An electron in a hard sphere with a transverse electric field and a magnetic field

In atomic units and without spin, H = ½(p + A)² + 6x, with A = 4(−y, x, 0), in the continuum ball r < 1, with ψ = 0 at its wall. Enclose E, the lowest level with even parity in z. Levels are counted within that sector.

Bounds are rounded outwards (lower ones and floors down, upper ones up). Gaps come from the printed numbers.

Split off U = 6x + 8(x² + y²), which is at least −6 in the ball. The rest, including 4L_z, separates, and local energies bound its first levels:
level | orbital (m) | at least | with U = −6
1 | 1s | 4.93 | −1.07
2 | 2p (−1) | 6.09 | 0.09
3 | 3d (−2) | 8.60 | 2.60
4 | 4f (−3) | 12.41 | 6.41
5 | 2p (1) | 14.09 | 8.09
6 | 3d (0) | 16.60 | 10.60

Try f = (1 − r)Y(0, 0), where Y(ℓ, m) are normalized spherical harmonics with Condon–Shortley signs.
  xY(0, 0) = r[−(√6/6)Y(1, 1) + (√6/6)Y(1, −1)], and ⟨r⟩ = 1/2.
  (x² + y²)Y(0, 0) = r²[(2/3)Y(0, 0) − (2√5/15)Y(2, 0)], and ⟨r²⟩ = 2/7.
With ⟨½p²⟩ = 5, E ≤ 5 + 32/21 ≤ 6.53, and the variance is 10.93. Temple's bound E ≥ ⟨H⟩ − variance/(ρ − ⟨H⟩) needs a floor ρ under level 2 but above ⟨H⟩, and 0.09 is too low.

To raise it, replace U by sU − 6(1 − s), so that every level rises with s. A floor ρ for one level then stays valid at larger s. There, each negative root of (H − ρ)v = μ(H − ρ)²v in a basis gives a floor ρ + 1/μ for one of the levels below (Lehmann). With 455 polynomials, and each s chosen beforehand from their Ritz values:
s | floor used | new floors, from level 1 | seconds, given the matrices
0.25 | 10.60 for level 6 | 0.72, 2.19, 4.86, 8.78, 10.16 | 0.09
0.35 | 10.16 for level 5 | 1.40, 3.02, 5.76, 9.72 | 0.1
0.75 | 9.72 for level 4 | 3.99, 6.24, 9.32 | 0.09
1 | 9.32 for level 3 | 5.56, 8.17 | 0.09
With ρ = 8.17 as the floor for level 2, the single function f gives about 6.524 − 10.93/1.646, so E ≥ −0.2. Three orthogonal functions, each normalized, do better:
function | row of H | row of H² | coefficient
(1 − r)Y(0, 0) | 6.524, −1.309, 1.309 | 53.49, −32.84, 22.37 | 10
r(1 − r)Y(1, 1) | −1.309, 17.167, 0 | −32.84, 340.64, −3.00 | 1
r(1 − r)Y(1, −1) | 1.309, 0, 9.167 | 22.37, −3.00, 129.98 | −2
That mixture has ⟨H⟩ ≈ 627.695/105 ≈ 5.978, ⟨H²⟩ ≈ 4669.96/105 ≈ 44.48 and variance 8.74, so 1.9 ≤ E ≤ 6.0.

Lehmann's lower bound is Temple's for the best mixture. Here it and Ritz's upper bound use polynomials in r, x, y and z that vanish at the wall, and Δ ≈ 2.62 is the distance to level 2.
degree | functions | Lehmann from 8.17 | Ritz | gap/Δ | seconds, given the matrices
1 | 1 | −0.2 | 6.6 | 2.6 | 0.004
2 | 4 | 2.2 | 5.9 | 1.4 | 0.004
3 | 10 | 5.26 | 5.61 | 0.13 | 0.004
4 | 20 | 5.511 | 5.567 | 0.021 | 0.004
5 | 35 | 5.5576 | 5.5611 | 0.0013 | 0.005
7 | 84 | 5.560555 | 5.560651 | 3.7e-5 | 0.007
9 | 165 | 5.56064897 | 5.56064927 | 1.1e-7 | 0.02
The first floor, 0.09, is below E itself.

The best function has ⟨x⟩ ≈ −0.237 (f has 0) and ⟨x² + y²⟩ ≈ 0.202 (f has 0.190), and its largest weights are 0.7631 on Y(0, 0), 0.2085 on Y(1, −1), 0.0165 on Y(2, −2), 0.0104 on Y(1, 1) and 6.8e-4 on Y(2, 0) (uncertified).

Scaling the applied fields:
factor | steps in s | level 2's floor before | after | lower | upper
0.1 | 1 | 9.09 | 9.62 | 4.9433 | 4.9434
0.3 | 1 | 7.09 | 9.09 | 5.0095 | 5.0096
0.7 | 3 | 3.09 | 8.35 | 5.2935 | 5.2936
1 | 4 | 0.09 | 8.17 | 5.5606 | 5.5607
1.3 | 7 | −2.87 | 8.22 | 5.8049 | 5.8050